Ising network of six spins with a mode that reaches three spins

With Pauli matrices X, Y, Z, and no cut-off on the quanta, whose energy is the unit,
H = h + a†a + gV(a + a†), g = 0.5,
h = 0.25(X₁ + X₂ + X₃ + X₄ + X₅ + X₆) + 0.5(Z₁Z₂ + Z₁Z₆ + Z₂Z₃ + Z₂Z₄ + Z₂Z₅ + Z₂Z₆ + Z₃Z₄ + Z₃Z₅ + Z₄Z₅),
V = Z₁ + Z₃ + Z₅.
Enclose the lowest energy E.

Bounds are rounded outwards (lower ones down, upper ones up). Gaps come from the printed numbers.

h has the lowest level −2.350. With |A|² = A†A, dropping |a + gV|² leaves h − 0.25V² ≥ −4.169, where
V² = 3 + 2(Z₁Z₃ + Z₁Z₅ + Z₃Z₅).
The bound ignores the commutators
C = [h, V] = −0.5i(Y₁ + Y₃ + Y₅),
D = [V, C] = −X₁ − X₃ − X₅,
C†C = 0.75 + 0.5(Y₁Y₃ + Y₁Y₅ + Y₃Y₅).

Eigenstates have ⟨[H, Va]⟩ = ⟨(C − V)a − gV²⟩ = 0. Adding cg times this and its adjoint turns the square into |a + g(1 − c)V − gcC|², and leaves h − g²[(1 + c²)V² − c(1 − c)D + c²C†C]. Its lowest level, a lower bound on E for any c, is at least −4.167 at c = 0.01, −4.167 at 0.02, −4.166 at 0.03, −4.168 at 0.05 and −4.180 at 0.1 (near the best of eleven values tried, 20 ms in all). For c = 0.03 the operator is
h − 0.250225V² + 0.007275D − 0.000225C†C = −0.75084375 + 0.242725(X₁ + X₃ + X₅) + 0.25(X₂ + X₄ + X₆) + 0.5(Z₁Z₂ + Z₁Z₆ + Z₂Z₃ + Z₂Z₄ + Z₂Z₅ + Z₂Z₆ + Z₃Z₄ + Z₄Z₅) − 0.0001125(Y₁Y₃ + Y₁Y₅ + Y₃Y₅) − 0.50045(Z₁Z₃ + Z₁Z₅) − 0.00045Z₃Z₅.

The adiabatic bound works with the coordinate q = (a + a†)/2 instead. The zero-point energy of an oscillator of frequency κ gives a†a ≥ (1 − κ²)q² − (1 − κ)/2, and what is left can be minimized at each q. The lowest level of h + qV is concave in q, so it lies above its chords, and its slope is at most 3 in size. At q = 0, ±0.25, …, ±1.75 it is at least −2.351, −2.775, −3.459, −4.181, −4.915, −5.654, −6.396, −7.14. With κ = 0.1 the worst piece is −1.932 − 2.976q + 0.99q² − 0.45, at q ≈ 1.503, so E ≥ −4.619. A finer and wider grid gives −4.618 at κ = 0.1, and a coherent state at q = 1.5 gives E ≤ −4.145.

Ritz gives −3.057 with 1 quantum, −3.557 with 2, −4.002 with 4 and −4.1468 with 8. From below, E ≥ x if every 64×64 pivot Fₙ = h + n − x − (n + 1)g²VFₙ₊₁⁻¹V is positive, where a completed square shows Fₙ ≥ n/2 for large n. With that and Ritz at 25 quanta, E is in [−4.1493259, −4.1493258] (0.1 s). Relative to the shift from h's level (≈ 1.80) the gaps are 1.1% (square), 0.93% (commutator) and 26% (adiabatic).

uncertified means | h | V² | D | C†C
lowest level at c = 0 | −1.98 | 8.76 | 0.59 | 0.69
at c = 0.03 | −1.97 | 8.77 | 0.57 | 0.70
Ritz state, with ⟨a†a⟩ ≈ 2.2 | −1.94 | 8.86 | 0.43 | 0.75

As g varies, with the lower bounds on the left:
g | square | commutator (c) | adiabatic (κ) | E | coherent state
0.125 | −2.401 | −2.398 (0.15) | −2.505 (0.75) | [−2.389, −2.388] | −2.350
0.25 | −2.635 | −2.629 (0.1) | −2.941 (0.4) | [−2.600, −2.599] | −2.549
0.375 | −3.229 | −3.226 (0.05) | −3.641 (0.2) | [−3.201, −3.200] | −3.189
0.5 | −4.169 | −4.166 (0.03) | −4.618 (0.1) | [−4.150, −4.149] | −4.145
0.75 | −6.945 | −6.944 (0.01) | −7.421 (0.05) | [−6.935, −6.934] | −6.931
1 | −10.868 | −10.867 (0.01) | −11.359 (0.05) | [−10.861, −10.860] | −10.860